Closed-walk bounds for the Γ-matrix Kitaev model on a 1/4-depleted square lattice, K = (1, 2, 3, 3)

Spins 3/2, each with five anticommuting Hermitian matrices Γ that square to 1, sit on an infinite square lattice with 1/4 of its sites removed. Its 2D cell has six sites (A, B1, B2, C, D1, D2), and C(1,0) is C shifted by (1,0) cells. Each cell's eight bonds form four symmetry classes:
class 1, K₁ = 1: A–C, A–C(1,0) (making chains)
class 2, K₂ = 2: B1–B2, B1–B2(−1,0) (making chains)
class 3, K₃ = 3: B1–D1, B2–D2(0,−1) (making dimers)
class 4, K₄ = 3: A–D1, A–D2 (making three-site paths)
A site uses a different Γ for each of its bonds in H = Σ K ΓᵢΓⱼ. Bound the ground-state energy per site, e, without assuming a flux sector.

Bounds are rounded outwards (lower ones down, upper ones up). Gaps come from the printed bounds.

Kitaev's mapping turns H into free Majorana fermions with conserved bond signs uᵢⱼ = −uⱼᵢ = ±1. For the best signs, e = −⟨|ε|⟩/2, averaged over the eigenvalues ε of Mᵢⱼ = iKuᵢⱼ. Row sums show |ε| ≤ 8. The moments μₙ = ⟨εⁿ⟩ count closed walks, and odd loops cancel against their reverses. Let w₁, w₂, w₃ be the mean product of iu around these loops, from −1 (π flux) to 1:
w₁: A–D1–B1–B2–B1(1,0)–D1(1,0)–A(1,0)–C(1,0), two octagons a cell
w₂: A–D1–B1–B2–B1(1,0)–D1(1,0)–A(1,0)–D2(1,0)–B2(1,1)–B1(1,1)–B2(0,1)–D2, one dodecagon a cell
w₃: A–D1–B1–B2–B1(1,0)–B2(1,0)–B1(2,0)–D1(2,0)–A(2,0)–C(2,0)–A(1,0)–C(1,0), two dodecagons a cell
With ΣK² = 20 at A, 17 at B1, 2 at C and 18 at D1,
  μ₂ = 46/3
  μ₄ = 424
  μ₆ = 39856/3
  μ₈ = 1324808/3 + 1728w₁
  μ₁₀ = 15220812 + 179280w₁
  μ₁₂ = 538096666 + 12374208w₁ + 419904w₂ + 10368w₃

Cauchy–Schwarz gives e ≥ −√μ₂/2 ≥ −1.9579. An even polynomial that touches t = |ε| from above at 2 and 6 uses more:
  10944 + 3760t² − 92t⁴ + t⁶ − 12288t = (t − 2)²(t − 6)²(76 + 16t + t²) ≥ 0.
Averaging gives 12288⟨|ε|⟩ ≤ 128624/3 for any flux. So e ≥ −8039/4608 > −1.7446.

For a trial sector, take u = 1 along each bond as listed, but −1 on A–C, repeated in every cell. Then w₁ = −1, w₂ = 1 and w₃ = 1, and this sector has μ₄ = 424 and μ₆ = 39856/3. Hölder's inequality gives e ≤ −√(μ₂³/μ₄)/2 ≤ −1.4579, and polynomials under |ε| of degree 8, 12, 16, 20 and 60 give −1.5745, −1.6062, −1.6237, −1.6348 and −1.6539. An uncertified band sum is −1.6572.

Any even polynomial above |ε| on [0, 8] bounds e from below once every loop is given its worst flux. A linear program picks one of each degree, and Sturm's theorem checks it. The last two columns describe the uncertified optimum, and like the gap they use the loop relations.
degree | loop types | e ≥ | with loop relations | relative gap to −1.6539 | touches at t | w₁, w₂, w₃
2 | 0 | −1.9579 | −1.9579 | 18% | 3.9 | –
4 | 0 | −1.8626 | −1.8626 | 13% | 3.4, 8.0 | –
6 | 0 | −1.7393 | −1.7393 | 5.2% | 2.0, 5.7 | –
8 | 1 | −1.7266 | −1.7266 | 4.4% | 1.8, 5.5, 8.0 | −1
10 | 1 | −1.6988 | −1.6988 | 2.7% | 1.4, 4.3, 6.0 | −1
12 | 3 | −1.6956 | −1.6931 | 2.4% | 1.3, 4.1, 5.9, 8.0 | −1, 1, 1
14 | 4 | −1.6842 | −1.6801 | 1.6% | 1.0, 3.4, 5.3, 6.2 | −0.57, 0.14, 1
16 | 9 | −1.6834 | −1.6782 | 1.5% | 1.0, 3.3, 5.2, 6.1, 8.0 | −0.60, 0.20, 0.20
18 | 13 | −1.6769 | −1.6730 | 1.2% | 0.8, 2.9, 4.4, 5.6, 6.3 | −1, 1, 1
20 | 28 | −1.6763 | −1.6721 | 1.1% | 0.8, 2.8, 4.3, 5.6, 6.3, 8.0 | −1, 1, 1
Two loops of type 1 merge into one of type 2, whose sign is their product. That relation requires −2w₁ − w₂ ≤ 1. Without the relations, the optimum at degree 12 has w₁ = −1 and w₂ = −1, which makes the left side 3.

The best lower bound is the table's entry for degree 20 with loop relations, from a separate polynomial that isn't printed. So −1.6721 ≤ e ≤ −1.6539. The 0.0182 between the bounds is too wide for this energy argument to fix the sign of w₁, w₂ or w₃.